Lehmann's bounds on two ¹A₁′ levels of two electrons on charges 1, 1/2, 1/2 and 1/2 (centred triangle, R = 3 bohr)

Two electrons move in the continuum around fixed point charges: X(2), X(3) and X(4) form an equilateral triangle, at a distance R from X(1) at its centre, where R = 3. In atomic units Ĥ = h₁ + h₂ + 1/r₁₂, with h = −∇²/2 − 1/r_X(1) − (1/2)/r_X(2) − (1/2)/r_X(3) − (1/2)/r_X(4). Energies omit the Coulomb energy among the centres, 3·(1/2)/3 + 3·(1/4)/5.196 ≈ 0.644. The point group is D3h, with X(1) at (0, 0, 0), X(2) at (3.00, 0, 0), X(3) at (−1.50, 2.60, 0) and X(4) at (−1.50, −2.60, 0). In the sector ¹A₁′ (totally symmetric), the levels are E₀ ≤ E₁ ≤ …, with each multiplet counted once. Enclose the lowest few together.

Energy bounds are rounded outwards (lower ones and ρ down, upper ones up), and certified gaps are rounded up. The height above E₀ and its percentage come from the printed bounds.

The states of h below −0.145 are counted by the eigenvalues above 1 of its Birman–Schwinger kernel. Expanding that in 1540 Sturmians, with a bound on the rest, shows that eigenvalue number 31 is at most 0.958, so there are only 30: 7×a₁′ + 6×e′ + 4×a₂″ + 3×e″ + a₂′. Gaussian orbitals |i⟩ approximate those, and 4×a₁′ + a₂′ + 2×e′ + e″ + 2×a₂″ more allow for correlation. Bounds on their residuals prove h ≥ Σ eᵢ|i⟩⟨i| − 0.145(1 − P), where P projects on all 43. These are the main ones used below, with their radius about the centre of charge, their mean inverse distance from each kind of centre (which shows where they sit) and their e:

orbital | √⟨r²⟩ | ⟨1/r_X(1)⟩ | ⟨1/r_X(2)⟩ | e
1a₁′ | 1.69 | 1.01 | 0.34 | −1.0008
1e′ | 3.34 | 0.37 | 0.37 | −0.5877
2a₁′ | 4.00 | 0.45 | 0.31 | −0.4969
3a₁′ | 5.2 | 0.23 | 0.22 | −0.3129
4a₁′ | 7.7 | 0.21 | 0.17 | −0.2523
5a₁′ | 7.2 | 0.17 | 0.17 | −0.2105
6a₁′ | 10 | 0.13 | 0.13 | −0.1789

Without repulsion a configuration has its bare energy, the sum of its e. A state with an electron outside P is only known to lie above −1.0008 − 0.145 = −1.1458, a ceiling on every bound from these orbitals. Bazley's projection restores part of the repulsion: by Cauchy–Schwarz, 1/r₁₂ is at least the operator that is (Q r₁₂ Q)⁻¹ on a set Q of configurations and 0 elsewhere, so that replacement lowers every level.

Alone in Q, a configuration is lifted by 1/⟨r₁₂⟩, which is less than its true ⟨1/r₁₂⟩, while the others stay at their bare energies. The lowest few are:

sector | configuration | bare | ⟨r₁₂⟩ | bare + 1/⟨r₁₂⟩ | ⟨1/r₁₂⟩
¹A₁′ | (1a₁′)² | −1.0008 − 1.0008 = −2.0016 | 2.147 | −1.54 | 0.632
¹A₁′ | 1a₁′ 2a₁′ | −1.0008 − 0.4969 = −1.4977 | 3.915 | −1.24 | 0.392
¹A₁′ | 1a₁′ 3a₁′ | −1.0008 − 0.3129 = −1.3137 | 5.154 | −1.12 | 0.233
¹A₁′ | 1a₁′ 4a₁′ | −1.0008 − 0.2523 = −1.2531 | 7.412 | −1.12 | 0.190
¹A₁′ | 1a₁′ 5a₁′ | −1.0008 − 0.2105 = −1.2113 | 6.971 | −1.07 | 0.170
¹A₁′ | 1a₁′ 6a₁′ | −1.0008 − 0.1789 = −1.1797 | 9.493 | −1.07 | 0.134
¹A₁′ | (1e′)² | −0.5877 − 0.5877 = −1.1754 | 3.972 | −0.92 | 0.368

That projection supplies a ρ ≤ Eₙ. Take the lowest n Ritz functions ψ of K correlated Gaussians, with upper bounds λ and residuals r = (Ĥ − λ)ψ. If their matrix of (Ĥ − x)(Ĥ − ρ) has k negative eigenvalues, then at least k levels lie between x and ρ, so Eₙ₋ₖ > x. That is Lehmann's bound. Even with half its kinetic energy, h is certified to stay above −1.59. So with T the electrons' kinetic energy and any s > 0, Ĥ + c ≥ (T + s)/2 for c = 3.18 + s/2. Dividing the product by Ĥ + c gives a weighted bound, in which (ρ + c)μ takes the place of ‖r‖² when x is near λ, for a certified μ ≥ 2⟨r|(T + s)⁻¹|r⟩. For comparison, "one by one" estimates the gap from applying that to single functions from the top down, each taking as its ρ the better of the result for the level above and Bazley's bound on it.

¹A₁′ has 11·12/2 (a₁′⊗a₁′) + 8·9/2 (e′⊗e′) + 6·7/2 (a₂″⊗a₂″) + 4·5/2 (e″⊗e″) + 2·3/2 (a₂′⊗a₂′) = 136 configurations. With Q made from the lowest orbitals:

orbitals | size of Q | E₀ ≥ | E₁ ≥ | E₂ ≥
1 | 1 | −1.5358 | −1.4977 | −1.3137
3 | 2 | −1.5315 | −1.4977 | −1.3137
4 | 4 | −1.5277 | −1.3137 | −1.2531
5 | 5 | −1.5263 | −1.3137 | −1.2531
8 | 10 | −1.5258 | −1.2531 | −1.2113
13 | 16 | −1.5240 | −1.2531 | −1.2113
18 | 30 | −1.5227 | −1.1995 | −1.1797
30 | 66 | −1.5215 | −1.1988 | ceiling
37 | 96 | −1.5197 | −1.1982 | ceiling
43 | 136 | −1.5085 | −1.1893 | ceiling

Take n = 2, ρ = −1.146, s = 1 and c = 3.68. In brackets is each Ritz value's gap to its weighted lower bound, with both rounded outwards:

K | λ₀ | λ₁ | seconds
8 | −1.484 (0.604) | −1.170 (0.443) | 0.3
16 | −1.493 (0.061) | −1.178 (0.344) | 0.7
32 | −1.4952 (0.0061) | −1.1813 (0.0578) | 2.7
64 | −1.49556 (0.00077) | −1.1817 (0.0083) | 8.7
128 | −1.495602 (0.000088) | −1.1817 (0.0012) | 31
256 | −1.4956065 (0.0000094) | −1.18177 (0.00018) | 130

At K = 256, the certified gaps compare with the estimates from the matrix's diagonal alone:

level | ‖r‖²/(ρ − λ) | unweighted gap | μ(ρ + c)/(ρ − λ) | weighted gap | one by one
E₀ | 0.00450/0.3496065 ≈ 0.013 | 0.013 | 1.29×10⁻⁶·2.534/0.3496065 ≈ 9.4×10⁻⁶ | 0.0000094 | 1.0×10⁻⁵
E₁ | 0.00648/0.03577 ≈ 0.18 | 0.19 | 2.29×10⁻⁶·2.534/0.03577 ≈ 0.00016 | 0.00018 | 0.00016

level | leading configurations (uncertified) | best enclosure | height above E₀
E₀ | (1a₁′)² 81%, 1a₁′ 2a₁′ 16% | [−1.4956159, −1.4956065] | —
E₁ | 1a₁′ 2a₁′ 44%, 1a₁′ 4a₁′ 42% | [−1.18195, −1.18177] | [0.3136565, 0.3138459] (±0.030%)